A one-dimensional cluster A₂B with contact forces

The real line holds two bosons A of mass 3 and one particle B of mass 2. H = Σpᵢ²/2mᵢ + Σgᵢⱼδ(xᵢ − xⱼ) over three pairs (ħ = 1), where g(AA) = −4 and g(AB) = −3. Is A₂B stable, and where is the bottom E of its spectrum?

Decimal bounds, including those on the margin of stability, are rounded outwards (lower ones down, upper ones up). Percentages come from the printed bounds.

A pair of reduced mass μ has the cusp exp(−κ|x|), with κ = −μg: κ(AA) = 4 × 3/2 = 6 and κ(AB) = 3 × 6/5 = 18/5. So A₂ is bound at −½ × 6 × 4 = −12 and AB is bound at −½ × 18/5 × 3 = −27/5.

Hall–Post: the internal kinetic energy is the sum of the pairs' relative ones with weights (mᵢ + mⱼ)/8, and each weight divides that pair's energy. That gives E ≥ −12/(3/4) − 2 × (27/5)/(5/8) = −832/25 = −33.2800.

Barta: E is at least the least Hψ/ψ of any positive ψ. The product ψ of the three cusps cancels every δ, and decays in each gap at the rate a = Σκ of the pairs spanning it. With vᵢ = −∂ᵢ ln ψ/mᵢ, the two orderings up to reflection have
ordering | a | v | Hψ/ψ = −Σ½mv² | probability
AAB | 48/5, 36/5 | −16/5, 4/5, 18/5 | −384/25 − 24/25 − 324/25 = −732/25 | 8/11
ABA | 48/5, 48/5 | −16/5, 0, 16/5 | −384/25 − 384/25 = −768/25 | 3/11
The least value, in ABA, proves E ≥ −768/25 = −30.7200. The probabilities go as 1/Πa, halved for ABA with no separate mirror image, and averaging gives E ≤ −1632/55 ≤ −29.6727.

The v need not be a gradient. Squaring ∂ᵢ + mᵢvᵢ proves E ≥ −max Σ½mv² whenever the separation speeds of two neighbours, before and after their exchange, add up to at least −2g: 8 for AA and 6 for AB. The optimum rounds to this, with v reversed and negated in mirror images.
ordering | v | Σ½mv²
AAB | −3.21, 0.79, 3.64 | 29.6419
ABA | −3.15, 0, 3.15 | 29.7675
In AAB, for instance, AA has 2 × 4 = 8 and AB has 2.85 + 3.15 = 6 with ABA. Hence E ≥ −29.7675.

For an upper bound, let the rate in a gap depend freely on the two groups that it separates: a = 9.6 for A–AB and 7.3 for B–A₂.
ordering | probability | v | Σ½mv² | contacts Σga
AAB | 0.7245 | −3.2, 23/30, 3.65 | 29.56 | −38.4 − 21.9 = −60.3
ABA | 0.2755 | −3.2, 0, 3.2 | 30.72 | −28.8 − 28.8 = −57.6
The unrounded entries give E ≤ −29.6736, and sums of 3, 8 and 24 such functions, with identical particles told apart and then symmetrized, give −29.6746, −29.6750 and −29.6751 (0.56 s).

Against E ≤ −29.6751, relative gaps are 12% for Hall–Post, 3.5% for Barta and 0.0061% for the unrounded v, whose bound is −29.6769 (8 ms). Uncertified, the optimum's multipliers (and the trial state) give probability 0.722 (0.724) to AAB and 0.278 (0.276) to ABA, while ⟨δ⟩ is 6.96 (6.95) for AA and 5.25 (5.26) for AB.

Thresholds are −12 for B + A₂ and −27/5 for A + AB. So A₂B is stable, by at least 17.6751 and at most 17.6769, against B + A₂.